Ground state of a quantum tree with five Dirichlet ends

The wires are BD, CF, DE, EG, FH, CO, EO, GO of length 2; BC, DO of length 3; AB, GI, FO of length 6. On each, the Hamiltonian is −d²/dx². At an end marked O, ψ = 0. At the vertices A to I, ψ is continuous and its outgoing slopes add up to zero. Bound the lowest level λ₁.

Bounds are rounded outwards (lower ones down, upper ones up), and the tabulated energies are rounded up. Gaps come from the printed bounds.

The total length is 40, and cutting AB, FH or GI would isolate a part from O, so rearrangement onto an interval with one free end gives λ₁ ≥ π²/6400 ≥ 0.00154.

The torsion function w solves −w″ = 1. Its vertex values, named after the vertices, obey Σ(own − neighbour's)/ℓ = Σℓ/2, summed over a vertex's wires, of lengths ℓ:

A − B = 18
−A + 6B − 2C − 3D = 33
−2B + 8C − 3F = 21
−3B + 8D − 3E = 21
−D + 3E − G = 6
−3C + 7F − 3H = 30
−3E + 7G − I = 30
−F + H = 2
−G + I = 18

So (A, B, C, D, E, F, G, H, I) = (11993, 7331, 4712, 4674, 3320, 5865, 3732, 6383, 8394)/259.

wire | ℓ | w, with x from the first end | maximum | ∫w | ∫w²
AB | 6 | 11993/259 − x²/2 | 46.31 at A | 241.830 | 9919.77
BC | 3 | 7331/259 − 969x/518 − x²/2 | 28.31 at B | 71.997 | 1753.76
BD | 2 | 7331/259 − 2139x/518 − x²/2 | 28.31 at B | 47.018 | 1122.93
CF | 2 | 4712/259 + 1671x/518 − x²/2 | 22.64 at F | 41.505 | 864.66
DE | 2 | 4674/259 − 418x/259 − x²/2 | 18.05 at D | 31.532 | 501.72
EG | 2 | 3320/259 + 465x/259 − x²/2 | 14.43 at x = 465/259 | 27.894 | 389.52
FH | 2 | 5865/259 + 2x − x²/2 | 24.64 at H | 47.956 | 1150.61
GI | 6 | 3732/259 + 6x − x²/2 | 32.41 at I | 158.456 | 4357.50
CO | 2 | 4712/259 − 2097x/259 − x²/2 | 18.19 at C | 18.860 | 233.05
DO | 3 | 4674/259 − 2339x/518 − x²/2 | 18.05 at D | 29.319 | 368.30
EO | 2 | 3320/259 − 1401x/259 − x²/2 | 12.82 at E | 13.485 | 118.36
FO | 6 | 5865/259 − 401x/518 − x²/2 | 22.64 at F | 85.934 | 1497.98
GO | 2 | 3732/259 − 1607x/259 − x²/2 | 14.41 at G | 15.076 | 148.29

For a positive function, the least value of −w″/w is a lower bound (Barta), so λ₁ ≥ 1/max w ≥ 0.02159. As a trial state, w gives λ₁ ≤ ∫w/∫w² ≈ 830.86/22426, at most 0.03705.

Grounding one more vertex (ψ = 0 there) gives a lowest level of at most λ₂. The new torsion function peaks at 31.38 for A, 1017/34 for B, 36.41 for C, 371/11 for D, 543/13 for E, 983/24 for F, 1195/27 for G, 43.24 for H and 45.51 for I. With B grounded it has A = 18, C = 192/23, D = 189/34, E = 133/17, F = 351/23, G = 405/34, H = 397/23, I = 1017/34 and peaks at I, so Barta gives λ₂ ≥ 0.0334.

The energy of w is 830.86/22426 ≈ 0.03705, and its variance is 40/22426 − 0.03705² ≈ 0.000411. Temple's inequality needs λ₂ above that energy, so 0.0334 is of no use with w. Each further step solves −v″ = w and replaces w by v. The table gives its energy and variance, and Temple's bound both with λ₂ ≥ 0.0334 and with λ₂ ≥ 0.0459, which an exact count of levels proves.

step | upper | variance | lower, with 0.0334 | with 0.0459 | smaller gap/upper | time so far
1 | 0.03705 | 0.000411 | no bound | no bound | – | <1 ms
2 | 0.03404 | 2.90×10⁻⁵ | no bound | 0.03159 | 7.2% | 2 ms
3 | 0.033396 | 7.6×10⁻⁶ | no bound | 0.03278 | 1.8% | 4 ms
4 | 0.0331763 | 2.803×10⁻⁶ | 0.02064 | 0.03295 | 0.68% | 6 ms

With the bound on λ₂ at 1.38 times the last energy, this converges slowly. On a wire of length ℓ, a solution of energy k² is fixed by its end values, which allows an exact count. The number of levels below k² is Σ⌊kℓ/π⌋ plus the number of negative Gaussian pivots of the vertex matrix with diagonal Σ cot kℓ and off-diagonals −1/sin kℓ.

Here every kℓ is below π, so only the pivots count.

k | pivots, A to I | count
0.1816 | 0.522, 2.37, 5.34, 2.58, 4.82, 3.37, 3.96, 0.175, 0.0086 | 0
0.1817 | 0.521, 2.36, 5.33, 2.56, 4.80, 3.35, 3.95, 0.162, −0.015 | 1

The count alone gives 0.032978 ≤ λ₁ ≤ 0.033015.